Ising model on the simple cubic lattice, with J₁, J₂, J₄, J₅, J₆ and h

The infinite simple cubic lattice consists of the integer points (x, y, z), with metric R² = x² + y² + z². Each site has a spin σ = ±1, and H = Σ J σᵢσⱼ − Σ h σᵢ, counting each pair once, with couplings labelled by symmetry class.

class | R² | example | pairs per site
1 | 1 | (0,0,0) to (1,0,0) | 3
2 | 2 | (0,0,0) to (1,1,0) | 6
4 | 4 | (0,0,0) to (2,0,0) | 3
5 | 5 | (0,0,0) to (2,1,0) | 12
6 | 6 | (0,0,0) to (2,1,1) | 12

Bound the ground-state energy per site, E₀, for (J₁, J₂, J₄, J₅, J₆, h) = (8, 2, 2, −1, −1, 33) and (−6, −1, 4, 1, 6, 159).

With spatial averages M = ⟨σ⟩ and C = ⟨σᵢσⱼ⟩, the energy per site is E = 3J₁C₁ + 6J₂C₂ + 3J₄C₄ + 12J₅C₅ + 12J₆C₆ − hM. An inequality that holds in every state of a small cluster can be averaged over all the cluster's symmetry images. That makes it a linear constraint on these moments in any configuration, periodic or not. Below, a, b, c, … are the values on a cluster's sites, in order, and brackets give the classes of their pairs. Each step adds a constraint that the last optimum violates, and minimizes E again. The steps were picked from a wider search, with the final certificate known.

For (8, 2, 2, −1, −1, 33), E = −33M + 24C₁ + 12C₂ + 6C₄ − 12C₅ − 12C₆. Term by term, E ≥ −99 at the moments (M, C₁, C₂, C₄, C₅, C₆) = (1, −1, −1, −1, 1, 1).
On the pair a (0,0,0), b (1,0,0) [in class 1], L₁ = ⟨(1−a)(1−b)⟩ = 1 − 2M + C₁ ≥ 0. It was −2 at the last optimum; now linear programming gives E ≥ −66 at (0, −1, −1, −1, 1, 1).
On the triangle a (0,0,0), b (2,0,0), c (1,2,0) [ab in class 4; ac, bc in 5], ⟨(a+b−c)²⟩ = 3 + 2C₄ − 4C₅ ≥ 1, as the sum is odd, so L₂ = 1 + C₄ − 2C₅ ≥ 0. It was −2; now E ≥ −54 at (0, −1, −1, −1, 0, 1).
On (2,1,0), (1,2,0), (0,0,1) [ab in 2; ac, bc in 6], (a+b−c)² ≥ 1 gives L₃ = 1 + C₂ − 2C₆ ≥ 0. It was −2; now E ≥ −42 at (0, −1, −1, −1, 0, 0).
On (0,0,0), (1,0,0), (0,1,0) [ab, ac in 1; bc in 2], (a+b+c)² ≥ 1 gives L₄ = 1 + 2C₁ + C₂ ≥ 0. It was −2; now E ≥ −69/2 at (1/2, 0, −1, −1, 0, 0).
On (1,0,0), (0,1,0), (0,0,1) [all pairs in class 2], (a+b+c)² ≥ 1 gives L₅ = 1 + 3C₂ ≥ 0. It was −2; now E ≥ −33 at (1/3, −1/3, −1/3, −1, 0, 1/3).
On a (−1,0,0), b (0,0,0), c (1,0,0), d (0,2,1) [ab, bc in 1; ac in 4; bd in 5; ad, cd in 6], ⟨(a+b+c−d−1)²⟩ = 5 − 4M + 4C₁ + 2C₄ − 2C₅ − 4C₆ ≥ 1, so L₆ = 2 − 2M + 2C₁ + C₄ − C₅ − 2C₆ ≥ 0. It was −1, but (1/3, −1/3, −1/3, 1, 1, 1/3) still reaches −33.
On the tetrahedron a (0,0,0), b (0,1,0), c (0,0,1), d (2,1,1) [ab, ac in 1; bc in 2; bd, cd in 5; ad in 6], ⟨(a+b+c−d−1)²⟩ = 5 − 4M + 4C₁ + 2C₂ − 4C₅ − 2C₆ ≥ 1, so L₇ = 2 − 2M + 2C₁ + C₂ − 2C₅ − C₆ ≥ 0. It was −2; now E ≥ −141/5 at (1/3, −1/3, −1/3, −3/5, 1/5, −1/15).
On a (0,−1,0), b (−1,0,0), c (0,0,0), d (1,0,0), e (0,1,0), f (0,0,1) [ac, bc, cd, ce, cf in 1; ab, ad, af, be, bf, de, df, ef in 2; ae, bd in 4], ⟨(a+b+c+d+e+f−3)²⟩ = 15 − 36M + 10C₁ + 16C₂ + 4C₄ ≥ 1, so L₈ = 7 − 18M + 5C₁ + 8C₂ + 2C₄ ≥ 0. It was −68/15; now E ≥ −195/8 at (13/56, −15/28, 1/14, −5/14, 9/28, −3/28).
On the centred octahedron a (0,0,−1), b (0,−1,0), c (−1,0,0), d (0,0,0), e (1,0,0), f (0,1,0), g (0,0,1) [ad, bd, cd, de, df, dg in 1; ab, ac, ae, af, bc, be, bg, cf, cg, ef, eg, fg in 2; ag, bf, ce in 4], ⟨(a+b+c+2d+e+f+g−3)²⟩ = 19 − 48M + 24C₁ + 24C₂ + 6C₄ ≥ 1, so L₉ = 3 − 8M + 4C₁ + 4C₂ + C₄ ≥ 0. It was −15/14; now E ≥ −45/2 at (1/2, 0, 1/7, 3/7, 2/7, 4/7).
The certificate is E + 45/2 = (3/8)L₁ + 4L₆ + 4L₇ + (1/8)L₈ + (7/4)L₉, in which no term is negative. From above, a search of periodic cells suggests σ = −1 only at (0,0,0), (2,1,0), (1,2,0), (1,0,1), (3,1,1), (0,2,1), (1,1,2), (0,1,3), with periods (2,2,2), (2,−2,2), (−2,2,2) (32-site cell). Per cell 48 of 96, 72 of 192, 48 of 96, 96 of 384 and 144 of 384 pairs are antiparallel, and the moments are (1/2, 0, 1/4, 0, 1/2, 1/4), so E₀ = −45/2.
Relative to the ordering energy (a uniformly random configuration’s energy minus this one’s), 45/2, the gap went 340%, 193%, 140%, 87%, 53%, 47%, 47%, 25%, 8.3%, 0, and dropping one constraint reopens it to 1.7% (L₁), 38% (L₆), 31% (L₇), 1.3% (L₈) or 8.3% (L₉). The simpler choice of σ = −1 only where x + y − z ≡ 0 mod 3 (3-site cell) has moments (1/3, −1/3, 1/3, −1/3, 1/3, 0), so the certificate's nonzero terms are L₇ = 1/3 and L₈ = 4/3, and it lies 4·(1/3) + (1/8)·(4/3) = 3/2 above the lower bound.

For (−6, −1, 4, 1, 6, 159), E = −159M − 18C₁ − 6C₂ + 12C₄ + 12C₅ + 72C₆. With L₁ to L₉, E ≥ −279 at (1, 1, 1, −1, −1, −1).
On (0,0,0), (2,1,1) [in class 6], L₁₀ = ⟨(1−a)(1−b)⟩ = 1 − 2M + C₆ ≥ 0. It was −2; now E ≥ −135 at (1, 1, 1, −1, −1, 1).
On (0,0,0), (2,1,0) [in class 5], L₁₁ = ⟨(1−a)(1−b)⟩ = 1 − 2M + C₅ ≥ 0. It was −2; now E ≥ −120 at (0, 1, 1, −1, −1, −1).
On (0,0,0), (1,0,0), (2,0,0) [ab, bc in 1; ac in 4], (a−b+c)² ≥ 1 gives L₁₂ = 1 − 2C₁ + C₄ ≥ 0. It was −2; now E ≥ −102 at (0, 0, 1, −1, −1, −1).
On (1,0,0), (2,1,0), (0,0,1) [ab, ac in 2; bc in 6], (b+c−a)² ≥ 1 gives L₁₃ = 1 − 2C₂ + C₆ ≥ 0. It was −2; now E ≥ −96 at (0, 0, 0, −1, −1, −1).
On (1,2,0), (0,0,1), (2,1,2) [all pairs in class 6], (a+b+c)² ≥ 1 gives L₁₄ = 1 + 3C₆ ≥ 0. It was −2; now E ≥ −95 at (1/3, 0, 1/3, −1, −1/3, −1/3).
On (0,0,0), (2,0,0) [in class 4], L₁₅ = ⟨(1−a)(1−b)⟩ = 1 − 2M + C₄ ≥ 0. It was −2/3; now E ≥ −93 at (1/3, 1/3, 1/3, −1/3, −1/3, −1/3).
On a (2,0,−1), b (0,−1,0), c (1,0,0), d (0,1,0), e (2,0,1) [ac, bc, cd, ce in 2; ae, bd in 4; ab, ad, be, de in 6], ⟨(a+b−c+d+e−2)²⟩ = 9 − 12M − 8C₂ + 4C₄ + 8C₆ ≥ 1, so L₁₆ = 2 − 3M − 2C₂ + C₄ + 2C₆ ≥ 0. It was −2/3; now E ≥ −91 at (1/3, 2/3, 1/3, 1/3, −1/3, −1/3).
On a (−1,−1,0), b (0,0,0), c (1,0,0), d (0,1,0) [bc, bd in 1; ab, cd in 2; ac, ad in 5], ⟨(a−b+c+d−1)²⟩ = 5 − 4M − 4C₁ + 4C₅ ≥ 1, so L₁₇ = 1 − M − C₁ + C₅ ≥ 0. It was −1/3, but (1/3, 1/3, 0, −1/3, −1/3, −1/3) still reaches −91.
On a (−1,−1,0), b (0,−1,0), c (1,−1,0), d (−1,0,0), e (0,0,0), f (1,0,0), g (−1,1,0), k (0,1,0), l (1,1,0), m (0,−1,1), o (−1,0,1), p (0,0,1), r (1,0,1), s (0,1,1), t (0,0,2), add these lines, whose means follow the arrows:
  6p + 3e − 2(b + d + f + k) − 9t − 10(a + c + g + l + m + o + r + s) → −88M
  −(ab + ad + bc + be + cf + de + dg + ef + ek + ep + fl + gk + kl) − 2(mp + op + pr + ps) − 3pt → −24C₁
  2(am + ao + cm + cr + go + gs + lr + ls + mo + mr + mt + os + ot + rs + rt + st) + bd + bf + dk + fk − (ae + bp + ce + dp + eg + el + fp + kp) → 28C₂
  2(ac + ag + cl + gl + ms + or) + bk + df → 14C₄
  af + ak + bg + bl + bt + cd + ck + dl + dt + fg + ft + kt → 12C₅
  2(ar + as + co + cs + gm + gr + lm + lo) + at + ct + gt + lt → 20C₆
Over 2¹⁵ states the least sum is −46, so L₁₈ = 23 − 44M − 12C₁ + 14C₂ + 7C₄ + 6C₅ + 10C₆ ≥ 0. It was −10/3; now E ≥ −981/11 at (7/11, 7/11, 5/11, 3/11, 3/11, 3/11).
The certificate is E + 981/11 = (582/11)L₁₀ + (15/11)L₁₂ + (75/11)L₁₆ + (96/11)L₁₇ + (6/11)L₁₈. Take σ = −1 only at (0,0,−1), (0,−1,0), (−1,0,0), (0,0,0), (2,2,0), (2,0,2), (−1,2,2), (0,2,2), with periods (3,3,0), (3,0,3), (0,3,3) (54-site cell). Per cell 24 of 162, 72 of 324, 48 of 162, 192 of 648 and 192 of 648 pairs are antiparallel, and the moments are (19/27, 19/27, 5/9, 11/27, 11/27, 11/27), so −981/11 ≤ E₀ ≤ −799/9. The gap, (6/11)·(20/27) = 40/99, comes from L₁₈ = 20/27. The search did not close it.
Relative to the ordering energy, 799/9, the gap went 214%, 52%, 35%, 15%, 8.1%, 7.0%, 4.8%, 2.5%, 2.5%, 0.46%, and dropping one constraint widens it to 31% (L₁₀), 1.7% (L₁₂), 4.8% (L₁₆), 2.5% (L₁₇) or 2.5% (L₁₈). The simpler choice of σ = +1 everywhere has moments (1, 1, 1, 1, 1, 1), so the certificate's nonzero term is L₁₈ = 4, and it lies (6/11)·4 = 24/11 above the lower bound.

The searches whose results were kept took 3 s.